A band-filling lower bound for the Hubbard model on the body-centred cubic lattice at n = 5/8

Spin-½ electrons move on an infinite three-dimensional lattice. The bond vectors, in the lattice basis, are (1,0,0), (0,1,0), (0,0,1), (1,1,1). Each site has eight bonds.

  H = −Σ_bonds t T_ij + Σ_sites U d_i,

with T_ij = Σ_σ (c†_iσ c_jσ + h.c.), n_i = n_i↑ + n_i↓ and d_i = n_i↑ n_i↓. Here t = 1 and U = 12. There are n = 5/8 electrons per site, and e is the ground-state energy per site. How well does Pauli's principle for the Hubbard operators bound e?

Bounds are rounded outwards (lower ones down, upper ones up). Gaps and percentages come from the printed numbers.

All sites are equivalent, so a ground state averaged over lattice symmetries and spin rotations has ⟨n_iσ⟩ = 5/16. Split c_σ into ξ_σ = c_σ(1 − n_−σ) and η_σ = c_σ n_−σ. Their mean anticommutators are 11/16 and 5/16, with no cross term. On a site Σ_σ η†η = 2d and ξ†η = 0, so for any μ and λ, H − μN is a quadratic form in (ξ, η). Each level ε of the hopping matrix gives it the block [[ε − μ, ε − λ], [ε − λ, ε − μ + 6]]. Since 0 ≤ A†A ≤ {A, A†} for any sum A of these operators, the matching block of occupations lies between 0 and diag(11/16, 5/16). Its least energy f is the sum of the negative eigenvalues of that diagonal matrix times the form's block. They solve E² − τE + D = 0, with τ the product's trace and D its determinant. With both spins,
  e ≥ 0.625μ + 2 avg f(ε),
where avg is the mean over the levels.

The band is ε = −2 cos k₁ − 2 cos k₂ − 2 cos k₃ − 2 cos(k₁ + k₂ + k₃). Let w sum the products of t over the walks of j steps from the origin to each site. By j:
    1: 1 on (−1,−1,−1), (−1,0,0), (0,−1,0), (0,0,−1), (0,0,1), (0,1,0), (1,0,0), (1,1,1). Σw² = 8.
    2: 8 on (0,0,0); 4 on 6 sites; 2 on 12 sites; 1 on 8 sites. Σw² = 216.
    3: 27 on 8 sites; 9 on 24 sites; 3 on 24 sites; 1 on 8 sites. Σw² = 8000.
    4: 216 on (0,0,0); 144 on 6 sites; 96 on 12 sites; 64 on 8 sites; 36 on 6 sites; 24 on 24 sites; 16 on 24 sites; 6 on 12 sites; 4 on 24 sites; 1 on 8 sites. Σw² = 343000.
    5: 1000 on 8 sites; 500 on 24 sites; 250 on 24 sites; 125 on 8 sites; 100 on 24 sites; 50 on 48 sites; 25 on 24 sites; 10 on 24 sites; 5 on 24 sites; 1 on 8 sites. Σw² = 16003008.
    6: 8000 on (0,0,0); 6000 on 6 sites; 4500 on 12 sites; 3375 on 8 sites; 2400 on 6 sites; 1800 on 24 sites; 1350 on 24 sites; 720 on 12 sites; 540 on 24 sites; 400 on 6 sites; 300 on 24 sites; 225 on 24 sites; 216 on 8 sites; 120 on 24 sites; 90 on 48 sites; 36 on 24 sites; 20 on 12 sites; 15 on 24 sites; 6 on 24 sites; 1 on 8 sites. Σw² = 788889024.
The moment M_j = avg ε^j is (−1)^j w at the start, and M_2j = Σw². So M_2 = 8, M_4 = 216, M_6 = 8000 and M_8 = 343000, and odd ones vanish.

A site's |t| add up to 8, so x = ε/8 lies in [−1, 1], and any polynomial p(x) ≤ f there gives a bound. It suffices that p ≤ 0, p ≤ τ and p² − τp + D ≥ 0, which exact root isolation confirms. The mean of x^j is M_j/8^j, shown rounded where it is long.
  μ = −0.3, λ = −2.3: τ = ε + 2.175, D = (55/128)ε − 187/256, p = −4.644x² + 2.473x − 0.33, and −0.1875 + 2(−0.33 − 4.644 × 0.125) gives e ≥ −2.0085.
  μ = −0.4, λ = −2.3: τ = ε + 2.275, D = (121/256)ε − 3003/5120, p = 2.453x⁴ + 1.008x³ − 5.419x² + 2.196x − 0.239, and −0.25 + 2(−0.239 − 5.419 × 0.125 + 2.453 × 27/512) gives e ≥ −1.8241.
  μ = −0.5, λ = −2.2: τ = ε + 2.375, D = (143/256)ε − 1749/5120, p = −4.903x⁶ − 2.326x⁵ + 7.723x⁴ + 3.318x³ − 6.493x² + 1.842x − 0.149, and −0.3125 + 2(−0.149 − 6.493 × 0.125 + 7.723 × 27/512 − 4.903 × 0.030518) gives e ≥ −1.7185.
For the last, with each entry rounded from its exact value:
ε | τ | D | roots | f | p
−8 | −5.625 | −4.810 | −6.379, 0.754 | −6.379 | −6.656
−6 | −3.625 | −3.693 | −4.454, 0.829 | −4.454 | −4.460
−4 | −1.625 | −2.576 | −2.611, 0.986 | −2.611 | −2.629
−2 | 0.375 | −1.459 | −1.035, 1.410 | −1.035 | −1.036
0 | 2.375 | −0.342 | −0.136, 2.511 | −0.136 | −0.149
2 | 4.375 | 0.776 | 0.185, 4.190 | 0 | −0.016
4 | 6.375 | 1.893 | 0.312, 6.063 | 0 | −0.103
6 | 8.375 | 3.010 | 0.376, 7.999 | 0 | −0.001
8 | 10.375 | 4.127 | 0.414, 9.961 | 0 | −0.988

Upper bounds come from trial states. Uncorrelated sites, filled at random so as to minimize just the on-site terms, have energy 0. A Hartree–Fock state in a tripled cell (local spins up to 0.27, hardly any net spin) gives e ≤ −1.0860. Separate rods holding 7/12 of the bonds, in matrix-product states of bond dimension 50, give e ≤ −0.9695. A gap is the distance from a lower bound to −1.0860, relative to the energy 1.0860 gained over the uncorrelated sites.

Higher degrees use longer walks:
highest degree allowed | μ | λ | lower bound | gap | seconds
2 | −0.3 | −2.3 | −2.0085 | 85% | 0.3
4 | −0.4 | −2.3 | −1.8241 | 68% | 0.3
6 | −0.5 | −2.2 | −1.7185 | 58% | 0.5
8 | −0.49 | −2.09 | −1.6922 | 56% | 0.3
12 | −0.52 | −1.9 | −1.6643 | 53% | 0.4
16 | −0.52 | −1.82 | −1.6516 | 52% | 0.6
24 | −0.5 | −1.76 | −1.6392 | 51% | 1

Bounding the two parts of H separately gives −1.9648 for the free band (at degree 24) and 0 for the on-site term, a gap of 81%. The table's last row closes 37% of that. With λ = μ, so that no multiple of ξ†η = 0 is added to H − μ Σ c†c, degree 24 gives −1.7689 in place of −1.6392.

Anderson's bound instead spreads one cell of H − μN over equivalent terms of an operator h on the sites 000 001 011 101 111 112, numbered from 1, and takes its lowest level over all particle numbers. Sites are named by position, so 100 is the site at (1,0,0). The best weights, at μ = 1.59, round to
  h = −4(T_12 + T_15 + T_23 + T_24 + T_26 + T_35 + T_45 + T_56)/8 + 4.9(d_1 + d_3 + d_4 + d_6)/4 + 7.1(d_2 + d_5)/2 − 0.33(n_1 + n_3 + n_4 + n_6)/4 − 1.26(n_2 + n_5)/2.
With 0, 1, 2, … electrons the lowest levels are about 0.00, −1.80, −3.267, −3.267, −3.267, −3.244, −3.16, −2.12, −1.06, 0.03, 1.81, 5.12, 8.82. The proved minimum gives e ≥ −3.2671 + 1.59 × 0.625 ≥ −2.2734. A separate certificate, not shown, has less rounded coefficients, and its own minimum over all particle numbers gives −2.2731.
Below, n varies, and new upper bounds are from mean-field states.
n | separate parts | degree 24 | cluster | upper bound
1/4 | −1.2444 | −1.2043 | −1.8964 | −1.0427
1/2 | −1.8168 | −1.6141 | −2.4488 | −1.1608
5/8 | −1.9648 | −1.6392 | −2.2731 | −1.0860
3/4 | −2.0562 | −1.5721 | −2.0577 | −0.9367
1 | −2.1186 | −0.9308 | −1.4389 | −0.5978
The cluster never beats the degree-24 bound here.

Result: −1.6392 ≤ e ≤ −1.0860, a gap of 51%. The lower bound comes from band filling at degree 24, by a separate certificate that is not shown.